90 bosons on Haldane's sphere at 2l = 15 with Coulomb repulsion

N = 90 bosons share the 16 orbitals of one Landau level on a sphere, a finite shell with l = 15/2. That is one flux quantum below the value 2l = (1/5) N − 2 of the Read–Rezayi ν = 5 state. With n_m the number of pairs of angular momentum 2l − m (m even), and Haldane's pseudopotentials V_m as coefficients,
H = 0.9408 n₀ + 0.3647 n₂ + 0.2755 n₄ + 0.2361 n₆ + 0.2142 n₈ + 0.201 n₁₀ + 0.1932 n₁₂ + 0.1892 n₁₄.
These are the rounded values for 1/r (in units of e²/εℓ) in the n = 0 Landau level, with r the chord in magnetic lengths ℓ and radius √(15/2). There is no neutralizing background. Bound the ground-state energy E.

Bounds are rounded outwards (lower ones down, upper ones up), and the certificate's constant down. Gaps come from the printed numbers.

The 8 numbers n_m ≥ 0 sum to 4005. Spread evenly over the pair states they give 1683.81, the mean energy of all 5.6×10¹⁷ states. The occupations 10 0 0 0 35 0 0 0 0 0 0 35 0 0 0 10 of the L_z orbitals give E ≤ 1475.60. An unrestricted condensate (0.3 s) gives E ≤ 1482.67. Gaps to the best upper bound are given as shares of the 208.21 gained below that mean.

Minimizing ⟨H⟩ over mean n_m, under conditions that every state obeys, bounds E from below. The rank-k density multipole has the square G_k = 90 + 2 Σ R_k(m) n_m ≥ 0, where the 6j symbol in R_k(m) = 16(−1)^m{15/2 15/2 15−m; 15/2 15/2 k} makes it a polynomial in x = (15 − m)(16 − m)/127.5 − 1: R₁ = x, R₂ = (255 x² + 2 x − 85)/168.
With G₁ alone, the minimum 1081.08 has n₄ ≈ 3439.29 and n₆ = 3960/7, where R₁ ≈ 0.035, −0.294 and G₁ = 0. Dually, with rounded multipliers, every V_m ≥ 0.2712 + 0.1196 R₁, and Σ R_k n_m ≥ −45, so E ≥ 4005·0.2712 − 45·0.1196 ≥ 1080.77.
With G₁ and G₂ alone, the minimum 1201.29 has n₂ = 2029.98, n₄ ≈ 1011.49 and n₁₄ ≈ 963.53, where R₂ ≈ −0.224, −0.504, 0.953 and G₁ = G₂ = 0. Dually, again with rounded multipliers, every V_m ≥ 0.3026 + 0.1799 R₁ + 0.0666 R₂, so E ≥ 4005·0.3026 − 45·0.2465 ≥ 1200.82.
With G₁, …, G₃ alone, the minimum 1383.90 has n₀ ≈ 361.74, n₂ ≈ 1785.63, n₈ ≈ 1437.24 and n₁₀ ≈ 420.38, where R₃ ≈ 0.470, −0.464, 0.414, 0.045 and G₁ = G₂ = G₃ = 0.
With G₁, …, G₄ alone, the minimum 1436.64 has n₀ ≈ 490.36, n₂ ≈ 1389.54, n₆ ≈ 1017.76, n₈ ≈ 750.11 and n₁₄ ≈ 357.24, where R₄ ≈ 0.282, −0.237, 0.119, −0.368, 0.843 and G₁ = G₂ = G₃ = G₄ = 0.
Each row gives the bound, and the multipole that its minimum violates most, both from unrounded n_m.
conditions | E ≥ | gap | worst multipole | time
G_k, k ≤ 1 | 1081.08 | 189% | G₂ = −3802 | <1 ms
G_k, k ≤ 2 | 1201.29 | 132% | G₃ = −3692 | <1 ms
G_k, k ≤ 3 | 1383.90 | 44% | G₄ = −1903 | <1 ms
G_k, k ≤ 4 | 1436.64 | 19% | G₅ = −629 | 1 ms
G_k, k ≤ 5 | 1441.72 | 16% | G₉ = −392 | 1 ms
G_k, k ≤ 6 | 1441.72 | 16% | G₉ = −392 | 2 ms
G_k, k ≤ 8 | 1441.72 | 16% | G₉ = −392 | 2 ms
G_k, k ≤ 10 | 1442.23 | 16% | all ≥ 0 | 3 ms
Onsager's choice, subtracting the potential's own multipole expansion, gives 1420.03 (gap 27%).

A rounded certificate for the full linear program subtracts
0.1663 G₁ + 0.1273 G₂ + 0.0818 G₃ + 0.0393 G₄ + 0.0133 G₅ + 0.0013 G₉
from H, leaving the constant −38.637000 and pair energies ≥ 0.369652. So E ≥ 4005·0.369652 − 38.637000 ≥ 1441.81. The best trial state's excess of 33.79 over that sits, by unrounded values, in G₁ (29%), G₂ (29%), G₃ (16%), G₄ (13%) and G₅ (7%), with the other 6% in smaller terms. The unrounded certificate, which isn't printed, proves the stronger 1442.23.

In all, 1442.23 ≤ E ≤ 1475.60, with the lower bound from the unrounded certificate.

The mean n_m at each optimum, and the structure factor from all the unrounded n_m (uncertified):
m | x | spread evenly | linear program | best trial
0 | 0.88 | 912.90 | 505.56 | 568.02
2 | 0.43 | 795.11 | 1313.83 | 1159.58
4 | 0.04 | 677.32 | 78.43 | 410.81
6 | −0.29 | 559.52 | 1232.72 | 726.14
8 | −0.56 | 441.73 | 192.79 | 599.81
10 | −0.76 | 323.93 | 231.96 | 157.92
12 | −0.91 | 206.14 | 449.71 | 261.35
14 | −0.98 | 88.35 | 0 | 121.36
G_k/90 for k = 1, …, 12, linear program: 0, 0, 0, 0, 0, 10.32, 23.62, 2.80, 0, 2.29, 9.97, 11.70.
Best trial: 0.65, 0.84, 0.74, 1.24, 1.99, 12.93, 10.89, 5.90, 6.76, 3.46, 5.08, 9.43.

Adding ⟨H⟩ ≤ 1475.6 and extremizing each quantity proves that every ground state has 505.55 ≤ ⟨n₀⟩ ≤ 596.80, 793.08 ≤ ⟨n₂⟩ ≤ 1360.27, ⟨G₆⟩ ≤ 1965.05 and G₁ ≤ 200.7. As L(L + 1) = 63.75 G₁, its angular momentum is L ≤ 112, out of a possible 675.